Is there a gap in a qutrit chain with the moves 100 ↔ 112, 102 ↔ 201 and 202 ↔ 220?

Each site of an infinite chain has the states |0⟩, |1⟩, |2⟩, and H = Σhᵢ, where hᵢ acts on 3 consecutive sites as P₁ + P₂ + P₃ + P₄, with orthogonal projectors on
P₁: |100⟩ − 3|112⟩
P₂: |102⟩ − |201⟩
P₃: 2|202⟩ − |220⟩
P₄: the span of |002⟩, |021⟩, |200⟩
Bound Δ, the infimum of the positive spectrum over all finite defects and domain walls between zero-energy states.

All bounds are rounded outwards (lower ones down, upper ones up).

The moves conserve the count N(1) − N(2). Up to period 3, the repeating patterns on which no term acts are 0, 1, 2, 01, 12, 011 and 122.

On 4 sites, h₁+h₂ splits the strings on which it acts into connected classes. Those with the lowest nonzero levels are:
0002 (and 9 more with this spectrum): 1
0100 0112 (and 10 more with this spectrum): [[1,−3], [−3,9]]/10, eigenvalues 0, 1
1002 1122: [[11,−3], [−3,9]]/10, characteristic polynomial 10x² − 20x + 9, eigenvalues (10 − √10)/10, (10 + √10)/10
1021 2011: [[3,−1], [−1,1]]/2, characteristic polynomial 2x² − 4x + 1, eigenvalues (2 − √2)/2, (2 + √2)/2
2020 2200: [[4,−2], [−2,6]]/5, characteristic polynomial 5x² − 10x + 4, eigenvalues (5 − √5)/5, (5 + √5)/5
2021 2102 2201: [[18,0,−4], [0,5,−5], [−4,−5,7]]/10, characteristic polynomial (x − 1)(10x² − 20x + 1), eigenvalues (10 − 3√10)/10, 1, (10 + 3√10)/10
2022 2202 2220: [[4,−2,0], [−2,5,−2], [0,−2,1]]/5, eigenvalues 0, 3/5, 7/5

On 5 sites, h₁+h₂+h₃ has these lowest classes:
00102 00201 (and 4 more with this spectrum): [[1,−1], [−1,3]]/2, characteristic polynomial 2x² − 4x + 1, eigenvalues (2 − √2)/2, (2 + √2)/2
10000 11200: [[1,−3], [−3,19]]/10, characteristic polynomial 10x² − 20x + 1, eigenvalues (10 − 3√10)/10, (10 + 3√10)/10
10200 10212 20100 20112: [[15,0,−5,0], [0,15,0,−5], [−5,0,6,−3], [0,−5,−3,14]]/10, characteristic polynomial (x − 1)(x − 2)(2x² − 4x + 1), eigenvalues (2 − √2)/2, 1, (2 + √2)/2, 2
10202 10220 20102 20120 20201 22001: [[13,−4,−5,0,0,0], [−4,7,0,−5,0,0], [−5,0,10,0,−5,0], [0,−5,0,5,0,0], [0,0,−5,0,13,−4], [0,0,0,0,−4,12]]/10, characteristic polynomial 200x⁶ − 1200x⁵ + 2730x⁴ − 2920x³ + 1455x² − 270x + 4, eigenvalues 0.0162, 0.393, 0.882, 1.12, …
12021 12102 12201 (and 2 more with this spectrum): [[18,0,−4], [0,5,−5], [−4,−5,7]]/10, characteristic polynomial (x − 1)(10x² − 20x + 1), eigenvalues (10 − 3√10)/10, 1, (10 + 3√10)/10
20221 22021 22102 22201: [[8,−4,0,0], [−4,20,0,−4], [0,0,5,−5], [0,−4,−5,7]]/10, characteristic polynomial 50x⁴ − 200x³ + 237x² − 90x + 4, eigenvalues 0.0510, 0.669, 1.05, 2.23

Lower bounds. Let εₘ be the least nonzero level of m consecutive terms with open ends. Terms more than 2 apart commute, so their products are ≥ 0, and ‖h‖ ≤ 1. Squaring the block and adding its translates, as Knabe did, then gives Δ ≥ (mεₘ − 2²)/(m − 2), which no length below makes positive. A semidefinite program also looks for a γ for which H² − γH splits into positive m-term pieces and positive distant products, so Δ ≥ γ.
m | largest matrix | εₘ ≥ | in the class of | unknowns in the program | γ | seconds
3 | 6 | 0.0161 | 10202 | 41 | fails (≈ −0.93) | 0.1
4 | 11 | 0.00352 | 102022 | 221 | fails (≈ −0.23) | 0.3
5 | 19 | 0.000847 | 1020222 | – | not run | 0.4
6 | 41 | 0.000209 | 10202222 | – | not run | 0.7

Upper bounds. H maps a finite defect in such patterns only to other shapes and positions of it, and any positive level among these is at least Δ (z is the Bloch phase per step, tried at ±1). A search of hundreds of defects for low levels gave these examples:
- …222 0 222… only hops, in steps of 1. On it 5H = 5 − 2z − 2z⁻¹. At z = 1 this is 1/5.
- …111 000… and …111 2 000… form a closed class, which stays in place. On it 10H = [[1,−3], [−3,19]]. Here the lowest level is (10 − 3√10)/10 ≤ 0.05132.
- …1010 2 0101… only hops, in steps of 2. On it 2H = 2 − z − z⁻¹. Its rank is 0 at z = 1 but 1 at z = −1. So a band rises continuously from zero, as about 2.0 times the squared change in wave number.

Hence Δ = 0, and no block of any length could give a positive bound.